Temple and Lehmann bounds for the Debye-screened Cornell potential for bottom–charm mesons in the s wave

In the continuum in three dimensions, H = −0.4∇² + V(r), in GeV and GeV⁻¹, for a reduced mass of 1.25, with V(r) = −0.5e^(−0.8r)/r + 0.25(1 − e^(−0.8r)). Bound the lowest level E with ℓ = 0, using N-term polynomials in r times r e^(−0.5r) or in r² times r e^(−0.05r²) as reduced radial functions. Errors are relative to the binding energy below V(∞) = 0.25.

Bounds are rounded outwards (lower ones down, upper ones up). Errors and the gap come from the printed numbers.

Temple's bound, E ≥ ⟨H⟩ − σ²/(ρ − ⟨H⟩) with σ² = ⟨H²⟩ − ⟨H⟩², follows from (H − E)(H − ρ) ≥ 0. It needs a ρ above ⟨H⟩ and no higher than the rest of this sector's spectrum. Bargmann's limit on the number of levels, ∫ r max(0.25 − V, 0) dr/0.4 ≈ 2.539, doesn't exclude a second one, but a validated node count does, so ρ = 0.25. For reference, node counting gives 0.228250792 < E < 0.228250793. The tables give the N-term Ritz upper bound, that state's variance and Temple bound, and Lehmann's lower bound. Brackets give errors from the middle of the node count's interval.

For u = r e^(−0.5r), Hu/u = 0.4/r + 0.15 − 0.5e^(−0.8r)/r − 0.25e^(−0.8r). ⟨1/r⟩ = 1/2 = 0.5, ⟨e^(−0.8r)/r⟩ = 25/162 ≈ 0.1543210 and ⟨e^(−0.8r)⟩ = 125/729 ≈ 0.1714678, so ⟨H⟩ ≈ 0.2299726. The square is 0.16/r² + 0.12/r + 0.0225 − 0.4e^(−0.8r)/r² − 0.35e^(−0.8r)/r − 0.075e^(−0.8r) + 0.25e^(−1.6r)/r² + 0.25e^(−1.6r)/r + 0.0625e^(−1.6r), so ⟨H²⟩ ≈ 0.0800000 + 0.0600000 + 0.0225000 − 0.1111111 − 0.0540123 − 0.0128601 + 0.0480769 + 0.0184911 + 0.0035560 ≈ 0.0546405 and σ² ≈ 0.0017531. Temple subtracts 0.0017531/0.020027 ≈ 0.08754.
With u normalized and ru added, the matrices of 1, H and H² are S ≈ [[1, 3], [3, 12]], H ≈ [[0.229973, 0.692821], [0.692821, 3.09834]] and G ≈ [[0.0546405, 0.175107], [0.175107, 0.95701]]. From the unrounded entries, Ritz's equation is λ² − 0.567029λ + 0.0775109 ≈ 0. Lehmann's bound, the best Temple bound in the span, is the root below ρ of det(G − ρH − λ(H − ρS)), here λ² − 0.709404λ + 0.100021 ≈ 0.
N | Ritz | its σ² | its Temple bound | Lehmann
1 | 0.22998 (8.0%) | 0.001753 | 0.1424 (395%) | 0.1424 (395%)
2 | 0.22995 (7.8%) | 0.001582 | 0.1510 (355%) | 0.1941 (157%)
3 | 0.228274 (0.11%) | 0.0000217 | 0.22727 (4.5%) | 0.22791 (1.6%)
4 | 0.228273 (0.10%) | 0.0000152 | 0.22757 (3.1%) | 0.22814 (0.51%)
6 | 0.22825109 (0.0014%) | 3.41×10⁻⁶ | 0.22809 (0.74%) | 0.228201 (0.23%)
8 | 0.22825090 (0.00049%) | 1.887×10⁻⁶ | 0.228164 (0.40%) | 0.228238 (0.059%)
At N = 8 (0.1 s), the Ritz state's innermost 1% of probability carries 91% of σ², and its outermost 1% carries under 1%.

For u = r e^(−0.05r²), Hu/u = 0.37 − 0.004r² − 0.5e^(−0.8r)/r − 0.25e^(−0.8r). ⟨r²⟩ = 15, ⟨e^(−0.8r)/r⟩ ≈ 0.0650386 and ⟨e^(−0.8r)⟩ ≈ 0.104578, so ⟨H⟩ ≈ 0.251336. The square is 0.1369 − 0.00296r² + 0.000016r⁴ − 0.37e^(−0.8r)/r − 0.185e^(−0.8r) + 0.004r e^(−0.8r) + 0.002r²e^(−0.8r) + 0.25e^(−1.6r)/r² + 0.25e^(−1.6r)/r + 0.0625e^(−1.6r), so ⟨H²⟩ ≈ 0.13690 − 0.04440 + 0.00600 − 0.02406 − 0.01935 + 0.00093 + 0.00128 + 0.01043 + 0.00576 + 0.00151 ≈ 0.07500 and σ² ≈ 0.01183. As ⟨H⟩ isn't below ρ, there is no lower bound yet.
Adding r²u gives S ≈ [[1, 15], [15, 375]], H ≈ [[0.251336, 3.77387], [3.77387, 107.288]] and G ≈ [[0.0750048, 0.993106], [0.993106, 32.6215]]. From the unrounded entries, Ritz's equation is λ² − 0.588817λ + 0.0848211 ≈ 0.
N | Ritz | its σ² | its Temple bound | Lehmann
1 | 0.2514 (106%) | 0.0118 | none | none
2 | 0.2514 (106%) | 0.0119 | none | none
3 | 0.24119 (59%) | 0.0126 | −1.19 (6520%) | −1.01 (5690%)
4 | 0.2408 (58%) | 0.0138 | −1.26 (6840%) | −1.01 (5690%)
6 | 0.23692 (40%) | 0.01539 | −0.94 (5370%) | −0.598 (3800%)
8 | 0.23484 (30%) | 0.0164 | −0.85 (4960%) | −0.460 (3160%)
At N = 8 (2.0 s), the Ritz state's innermost 1% of probability carries 80% of σ², and its outermost 1% carries under 1%.

With ρ = 0.25, the tables give at best 0.228238 ≤ E ≤ 0.22825090, a gap of 0.059%.